Bounds on the pair-binding energy of a sawtooth ring of 5 triangles in the attractive Hubbard model

The 10 sites have one orbital each, and the 15 bonds are 1–2–3–4–5, 1–5, 1–6, 1–7, 2–6, 2–8, 3–8, 3–9, 4–9, 4–10, 5–7 and 5–10. The Hamiltonian is H = −t Σ hᵢⱼ + U Σ nᵢ↑nᵢ↓, where hᵢⱼ = Σσ (c†ᵢσ cⱼσ + h.c.) hops along a bond. Here t = 1 and U = −3, so energies are in units of t.

E(N) is the lowest energy of this finite lattice model with N electrons and any spin. We bound Δ = E(8) + E(6) − 2E(7).

Bounds are rounded outwards (lower ones down, upper ones up). Differences and percentages come from the printed numbers.

The one-electron levels are −3.2361, −1.9563 (twice), −0.2091 (twice), 1.2361, 1.3383 (twice) and 1.8271 (twice), so seven free electrons leave an open shell, with one in the two orbitals at −0.2091.

energy | N = 6 | N = 7 | N = 8 | second difference
free electrons | −14.2974 | −14.5065 | −14.7156 | 0.0000
least interaction energy | −9 | −9 | −12 | −3
best determinant found (upper bounds) | −17.352 | −18.251 | −20.033 | −0.883
Lanczos vector (upper bounds) | −18.049 | −19.094 | −21.179 | −1.040

The Lanczos vectors have spins 0, 1/2 and 0. To prove Δ < 0, a lower bound on E(7) must exceed the mean of its neighbours' upper bounds, −19.614. For each N we minimize ⟨H⟩ over moments for which ⟨A†B⟩ is a positive semidefinite matrix and ⟨A†(Σnᵢ − N)⟩ = 0, averaging over the 10 permutations of the sites that preserve H, and verify the dual solution in interval arithmetic. For N = 7 every multiplet has a member with total Sᶻ = ½, so that is fixed too. At odd N, operators that lead to an impossible sector are set to annihilate the state. Rung 0 draws A and B from 1, cᵢσ, nᵢ, nᵢ↑nᵢ↓, cᵢ↑cᵢ↓ and the spins Sᵢ, and each later rung adds a family, all together with adjoints, spin-rotated images and i ↔ j.

rung | added | most moments | seconds | E(6) ≥ | E(7) ≥ | E(8) ≥ | Δ ≥ | Δ ≤
0 | – | 85 | 0.09 | −23.298 | −23.507 | −26.716 | −11.826 | 7.786
1 | nᵢ↓cᵢ↑ on the 10 sites | 119 | 0.09 | −18.417 | −19.904 | −21.986 | −2.215 | 0.580
2 | c†ⱼ↓cᵢ↑cᵢ↓ on the 15 bonds | 302 | 0.5 | −18.346 | −19.734 | −21.908 | −2.066 | 0.240
3 | nᵢcⱼ↑ on the 15 bonds | 589 | 1 | −18.188 | −19.430 | −21.457 | −1.457 | −0.368
4 | c†ᵢσ cⱼσ′ and cᵢσ cⱼσ′ on the 15 bonds | 844 | 1.6 | −18.182 | −19.411 | −21.446 | −1.440 | −0.406
5 | c†ₖ↓cᵢ↑cᵢ↓ on the 20 pairs i, k two bonds apart | 1390 | 5.1 | −18.133 | −19.347 | −21.385 | −1.330 | −0.534
6 | nᵢcₖ↑ on the 20 pairs i, k two bonds apart | 1889 | 13 | −18.113 | −19.284 | −21.333 | −1.258 | −0.660
7 | Sᶻᵢcⱼ↑ + S⁻ᵢcⱼ↓ on the 15 bonds | 2574 | 36 | −18.085 | −19.240 | −21.302 | −1.199 | −0.748

Rung 3 is the first to prove Δ < 0, so no chemical potential makes N = 7 the ground state. Moving one electron between two separate copies that hold 7 each lowers their total energy by 0.748 to 1.199. The last brackets on the three energies are 0.036, 0.146 and 0.123 wide, which makes that on Δ 0.451 wide, or 43% of the trial states' |Δ|.

Rung 7 gives these bounds when it is told less about the sector. With only the mean number fixed, it admits an equal mixture of 6 and 8 electrons, so no list of operators could prove Δ < 0.

rung 7 with | E(6) ≥ | E(7) ≥ | E(8) ≥ | Δ ≥ | Δ ≤
no condition on Sᶻ | −18.085 | −19.737 | −21.302 | −1.199 | 0.246
only ⟨Σnᵢ⟩ = N | −18.085 | −19.739 | −21.304 | −1.201 | 0.250

These are some of the last rung's uncertified moments, with the symmetry-averaged trial states' in brackets.

moment | N = 6 | N = 7 | N = 8
⟨n₁⟩ | 0.831 (0.836) | 0.810 (0.820) | 0.806 (0.803)
⟨n₆⟩ | 0.369 (0.364) | 0.590 (0.580) | 0.794 (0.797)
Σ⟨nᵢ↑nᵢ↓⟩ | 1.585 (1.555) | 1.948 (1.857) | 2.587 (2.542)

Around other electron numbers, rung 7 gives:

N | E(N) ≥ | E(N) ≤ | Δ ≥ | trial Δ | Δ ≤
3 | −9.471 | −9.429 | – | – | –
4 | −12.762 | −12.692 | 0.878 | 1.010 | 1.150
5 | −15.035 | −14.945 | −0.957 | −0.851 | −0.671
6 | −18.085 | −18.049 | 1.823 | 2.059 | 2.131
7 | −19.240 | −19.094 | −1.199 | −1.040 | −0.748
8 | −21.302 | −21.179 | 0.755 | 1.105 | 1.351
9 | −22.363 | −22.159 | −1.250 | −1.062 | −0.654
10 | −24.266 | −24.201 | 1.470 | 1.847 | 1.977
11 | −24.569 | −24.396 | – | – | –